Sturmian bounds for Be₂He₂H₄¹⁵⁺ as a piece of the diamond lattice

Nuclei 1–8, of charges 4, 2, 1, 1, 1, 2, 1, 4, are fixed at (0,1,4), (1,0,1), (1,2,3), (2,1,2), (3,2,1), (4,1,0), (4,3,2) and (5,4,1), in units of 0.6/√3. An electron in ℝ³, at distances r₁, …, r₈ from them, has H = −½Δ − 4/r₁ − 2/r₂ − 1/r₃ − 1/r₄ − 1/r₅ − 2/r₆ − 1/r₇ − 4/r₈ in atomic units. We enclose its ground energy E.

Bounds are rounded outwards (lower ones down, upper ones up), and the ratios Mv/v up for E's lower bound and down for its upper one. Gaps and percentages of −E come from the printed bounds.

The point group C₂ makes the sites within {1,8}, {2,6}, {3,7} and {4,5} equivalent. The table gives the distances Rᵢⱼ, the potential of the other charges Zⱼ, and ⟨H⟩ (rounded up) in each nucleus's own 1s orbital. Distances, overlaps and matrices are shown rounded, but used unrounded.
site | to 1 | to 2 | to 3 | to 4 | to 5 | to 6 | to 7 | to 8 | Σ Zⱼ/Rᵢⱼ | 1s energy
1 | 0 | 1.15 | 0.6 | 0.980 | 1.51 | 1.96 | 1.70 | 2.27 | 8.46 | −16.4
2 | 1.15 | 0 | 0.980 | 0.6 | 0.980 | 1.15 | 1.51 | 1.96 | 11.6 | −12.9
3 | 0.6 | 0.980 | 0 | 0.6 | 0.980 | 1.51 | 1.15 | 1.70 | 15.9 | −11.0
4 | 0.980 | 0.6 | 0.6 | 0 | 0.6 | 0.980 | 0.980 | 1.51 | 16.5 | −11.4
Site 1 gives E ≤ −16.4, and merging all 16 units of charge gives E ≥ −128.

In the inner product of −½Δ + k²/2, k/rᵢ = Σₙ Pᵢₙ/n, where Pᵢₙ projects on the n² Sturmians of shell n about site i (hydrogen orbitals, all with exponent k). So H ≥ −k²/2 exactly when K = Σ ZᵢPᵢₙ/n is at most k (Birman–Schwinger). Past shell N, replacing 1/n by 1/(N+1) raises K and gives a lower bound on E, while replacing it by 0 gives an upper bound. As Σₙ Pᵢₙ = 1, either leaves a finite matrix.

For N = 1, K ≤ 8 + ½Σ ZᵢPᵢ₁, and that sum's nonzero eigenvalues are those of Mᵢⱼ = S(Rᵢⱼ)Zⱼ, with the overlap S(R) = (1+kR)e^(−kR). For a positive v, the top one lies between the least and greatest (Mv)ᵢ/vᵢ (Collatz–Wielandt). At k = 10.1, S(0.6) = 0.016, S(0.980) = 0.00055 and the rest are under 0.0005. Here are M, with its columns summed over equivalent sites, and a v:
M | 1,8 | 2,6 | 3,7 | 4,5 | v | Mv/v
1 | 4.000 | <0.001 | 0.016 | 0.001 | 1 | 4.018
2 | <0.001 | 2.000 | 0.001 | 0.017 | 1 | 2.019
3 | 0.066 | 0.001 | 1.000 | 0.017 | 1 | 1.085
4 | 0.002 | 0.034 | 0.017 | 1.016 | 1 | 1.070
So K ≤ 8 + 4.018/2 ≤ 10.1, and E ≥ −51.005.
For the upper bound, K ≥ Σ ZᵢPᵢ₁. At k = 4.1, S(0.6) = 0.296, S(0.980) = 0.090, S(1.15) = 0.051, S(1.51) = 0.015, S(1.70) = 0.0076, S(1.96) = 0.0029 and S(2.27) = 0.00093. Here are M, with its columns summed over equivalent sites, and a v:
M | 1,8 | 2,6 | 3,7 | 4,5 | v | Mv/v
1 | 4.004 | 0.109 | 0.303 | 0.105 | 3 | 4.104
2 | 0.217 | 2.103 | 0.105 | 0.386 | 0 | –
3 | 1.213 | 0.210 | 1.051 | 0.386 | 1 | 4.689
4 | 0.420 | 0.772 | 0.386 | 1.296 | 0 | –
So K reaches 4.104 ≥ 4.1, and E ≤ −8.405.

More shells, with k tuned, give these bounds in interval arithmetic. Only functions invariant under C₂ are needed, as the ground state is positive.
N | functions | tail 16/(N+1) | lower | upper | gap/(−E) | time
1 | 4 | 8 | −50.1 | −8.6 | 248% | 50 ms
2 | 20 | 16/3 | −32.1 | −10.3 | 130% | 50 ms
3 | 56 | 4 | −24.9 | −12.3 | 75% | 50 ms
4 | 120 | 16/5 | −21.4 | −14.0 | 44% | 50 ms
6 | 364 | 16/7 | −18.5 | −15.8 | 16% | 0.2 s
8 | 816 | 16/9 | −17.6 | −16.4 | 7.2% | 0.9 s
10 | 1540 | 16/11 | −17.33 | −16.73 | 3.6% | 4.2 s
From N = 6 to 10 the gap falls like N^−2.9. The upper bound passes site 1's −16.4 by N = 10. An uncertified Ritz calculation in 434 Gaussians gives −17.07.

A cut only misprices the weight beyond it. Here, uncertified, are the N = 10 trial state's weights ⟨Pᵢₙ⟩ in percent, the Gaussians' ⟨1/rᵢ⟩ = −∂E/∂Zᵢ, and the same derivative of the N = 2 lower bound.
site | n=1 | 2 | 3 | 4 | 5 | 6 | n>6 | ⟨1/rᵢ⟩ | at N=2
1 | 25.6 | 11.1 | 8.2 | 7.3 | 7.6 | 8.8 | 31.4 | 1.83 | 5.30
2 | 2.9 | 8.9 | 17.3 | 19.5 | 14.9 | 11.4 | 25.1 | 0.869 | 2.65
3 | 11.2 | 21.8 | 18.6 | 12.3 | 11.9 | 9.5 | 14.7 | 1.32 | 2.69
4 | 9.8 | 18.2 | 20.2 | 19.0 | 12.7 | 7.4 | 12.7 | 1.17 | 2.65
So ⟨−½Δ⟩ ≈ −17.07 + 8×1.83 + 4×0.869 + 2×1.32 + 2×1.17 ≈ 6.0. Cutting only some sites from 8 shells to 2 drops the lower bound from −17.59 to −21.93 for {1,8} (26% of −E), −21.20 for {2,6} (22%), −18.93 for {4,5} (8.0%) and −18.69 for {3,7} (6.6%).

Changing the charge of {2,6}, at N = 8:
charge | E
0.5 | [−15.2, −14.0]
1 | [−16.0, −14.7]
1.5 | [−16.8, −15.5]
2 | [−17.6, −16.4]
2.5 | [−18.47, −17.54]
3 | [−19.49, −18.82]
E is concave in it, with slope −2⟨1/r₂⟩. So the chords from 2 to 0.5 and 3 prove 0.40 ≤ ⟨1/r₂⟩ ≤ 1.55.